Classical Heisenberg spins on the chain, with J₁, J₂, J₃ and J₄

The infinite chain has a site at every integer x, and R is the distance between two sites. Each site has a classical unit vector S in three dimensions, and H = Σ J Sᵢ·Sⱼ, counting each pair once, with couplings labelled by symmetry class.

class | R² | example | pairs per site
1 | 1 | 0 to 1 | 1
2 | 4 | 0 to 2 | 1
3 | 9 | 0 to 3 | 1
4 | 16 | −3 to 1 | 1

Bound the ground-state energy per site, E₀, for (J₁, J₂, J₃, J₄) = (−20, 7, 4, −1), (12, −4, −13, −10), (6, 1, 1, 1) and (3, 1, 1, 1).

Decimal bounds are rounded outwards (lower ones down, upper ones up). The field that saturates the spins is rounded up, and gaps come from the printed bounds.

The Luttinger–Tisza method relaxes |S| = 1 on every site to ⟨|S|²⟩ = 1 on average. The energy is then a quadratic form in Fourier modes, so E₀ ≥ min λ(k), where λ is Λ = ½ Σ J e^(ik·r), summed over the separations r. Here k·r = ux.
Λ = J₁ cos u + J₂ cos 2u + J₃ cos 3u + J₄ cos 4u

Symmetric points of the zone give:
k₁ = 0°: J₁ + J₂ + J₃ + J₄
k₂ = 180°: J₂ + J₄ − J₁ − J₃

For (−20, 7, 4, −1), in terms of each class's mean C = ⟨Sᵢ·Sⱼ⟩, the energy per site is E = −20C₁ + 7C₂ + 4C₃ − C₄ ≥ −32. A squared sum of the spins a, b, c, … of a cluster is never negative, and averaging it over the cluster's symmetry images constrains these means. Brackets give the classes of its pairs. Elaborate squares can do better than simple ones, but are listed only where they match the best bound from λ.
On the straight row a at −3, b at 0, c at 1 [bc in class 1; ab in 3; ac in 4], ⟨|2a + b + c|²⟩ = 6 + 2C₁ + 4C₃ + 4C₄, so L₁ = 3 + C₁ + 2C₃ + 2C₄ ≥ 0.
On the straight row a at 0, b at 1, c at 2 [ab, bc in 1; ac in 2], L₂ = ⟨|a − b + c|²⟩ = 3 − 4C₁ + 2C₂ ≥ 0.
On the straight row a at −1, b at 0, c at 2, d at 3 [ab, cd in 1; bc in 2; ac, bd in 3; ad in 4], ⟨|a − b + c − d|²⟩ = 4 − 4C₁ − 2C₂ + 4C₃ − 2C₄, so L₃ = 2 − 2C₁ − C₂ + 2C₃ − C₄ ≥ 0. So E + 120/7 = (2/7)L₁ + (30/7)L₂ + (11/7)L₃ + (2/7)(1 + C₃) ≥ 0.
In floating point, λ = −10, 22 at the symmetric points. Along k = q, with t = cos q, λ = −8t⁴ + 16t³ + 22t² − 32t − 8, which is least at t = 0.5294. The least found is −17.0294, at k = 58°. A grid of N steps along each reciprocal period misses at most B(2π/N)²/8, where B sums bounds on Λ's second derivatives in those phases. With B = 100, the grids N = 8, 64, 8192 (refined only where needed, in interval arithmetic) have the least λ = −15.9706, −17.0062, −17.0294, and so prove E₀ ≥ −23.7, −17.127, −17.0295.
Coplanar spins at azimuth k·r on the site at r, with k = 58°, all at polar angle 90° (as whenever none is given), have C = (0.52992, −0.43837, −0.99452, −0.61566) and E ≤ −17.0294. So −17.0295 ≤ E₀ ≤ −17.0294. Relative to the size of the upper bound, the gaps were 88% (bonds), 0.67% (squares) and 0.00059% (Luttinger–Tisza, all from the grid and rounding). The lower bound used only ⟨|S|²⟩ = 1, so it holds for every mode. The uniform mode has eigenvalue −10, so at magnetization M, E ≥ −17.0295 + 7.0295M², and a field h ≥ 14.06, which adds −hM, saturates the spins.

For (12, −4, −13, −10), E = 12C₁ − 4C₂ − 13C₃ − 10C₄ ≥ −39.
On the sites of L₃, ⟨|c + d − a − b|²⟩ = 4 + 4C₁ − 2C₂ − 4C₃ − 2C₄, so L₄ = 2 + 2C₁ − C₂ − 2C₃ − C₄ ≥ 0.
On the sites of L₃, ⟨|c + 2d − 2a − b|²⟩ = 10 + 8C₁ − 2C₂ − 8C₃ − 8C₄, so L₅ = 5 + 4C₁ − C₂ − 4C₃ − 4C₄ ≥ 0. So E + 15 = 2L₄ + 2L₅ + (1 − C₃) ≥ 0.
Here λ = −15, −13 at the symmetric points. The least found is −15, at k₁.
Collinear spins with k = 0° have C = (1, 1, 1, 1) and E = −15. So E₀ = −15. The gaps were 160% (bonds) and 0 (squares).

For (6, 1, 1, 1), E = 6C₁ + C₂ + C₃ + C₄ ≥ −9.
On the sites of L₂, ⟨|a + 2b + c|²⟩ = 6 + 8C₁ + 2C₂, so L₆ = 3 + 4C₁ + C₂ ≥ 0.
On the sites of L₃, ⟨|a + b + c + d|²⟩ = 4 + 4C₁ + 2C₂ + 4C₃ + 2C₄, so L₇ = 2 + 2C₁ + C₂ + 2C₃ + C₄ ≥ 0.
On the straight row −2, 0, 2 [ab, bc in 2; ac in 4], L₈ = ⟨|a − b + c|²⟩ = 3 − 4C₂ + 2C₄ ≥ 0.
On the sites of L₁, L₉ = ⟨|a + b + c|²⟩ = 3 + 2C₁ + 2C₃ + 2C₄ ≥ 0. So E + 43/8 = (5/4)L₆ + (1/4)L₇ + (1/8)L₈ + (1/4)L₉ ≥ 0.
Here λ = 9, −5 at the symmetric points. Along k = q, with t = cos q, λ = 8t⁴ + 4t³ − 6t² + 3t, which is least at t = −0.9043. The least found is −5.2276, at k = 154.7°. With B = 35, the grids N = 8, 64, 8192 have the least λ = −5, −5.2189, −5.2276, and so prove E₀ ≥ −7.7, −5.262, −5.2277.
Coplanar spins with k = 154.7° have C = (−0.90408, 0.63473, −0.24362, −0.19423) and E ≤ −5.2276. So −5.2277 ≤ E₀ ≤ −5.2276. The gaps were 72% (bonds), 2.8% (squares) and 0.0019% (Luttinger–Tisza, all from the grid and rounding).

For (3, 1, 1, 1), E = 3C₁ + C₂ + C₃ + C₄ ≥ −6.
On the straight row a at −1, b at 0, c at 1, d at 2, e at 3 [ab, bc, cd, de in 1; ac, bd, ce in 2; ad, be in 3; ae in 4], L₁₀ = ⟨|a + b + c + d + e|²⟩ = 5 + 8C₁ + 6C₂ + 4C₃ + 2C₄ ≥ 0.
On the straight row 0, 1, 3 [ab in 1; bc in 2; ac in 3], L₁₁ = ⟨|a + b − c|²⟩ = 3 + 2C₁ − 2C₂ − 2C₃ ≥ 0. So E + 8/3 = (1/6)L₈ + (1/3)L₁₀ + (1/6)L₁₁ ≥ 0.
Here λ = 6, −2 at the symmetric points. Along k = q, with t = cos q, λ = 8t⁴ + 4t³ − 6t², which is least at t = −0.8279. The least found is −2.6240, at k = 145.9°. With B = 32, the grids N = 8, 64, 8192 have the least λ = −2.4142, −2.6237, −2.62395, and so prove E₀ ≥ −4.9, −2.663, −2.6240.
Coplanar spins with k = 145.9° have C = (−0.82806, 0.37137, 0.21303, −0.72417) and E ≤ −2.6239. So −2.6240 ≤ E₀ ≤ −2.6239. The gaps were 129% (bonds), 1.6% (squares) and 0.0038% (Luttinger–Tisza, all from the grid and rounding).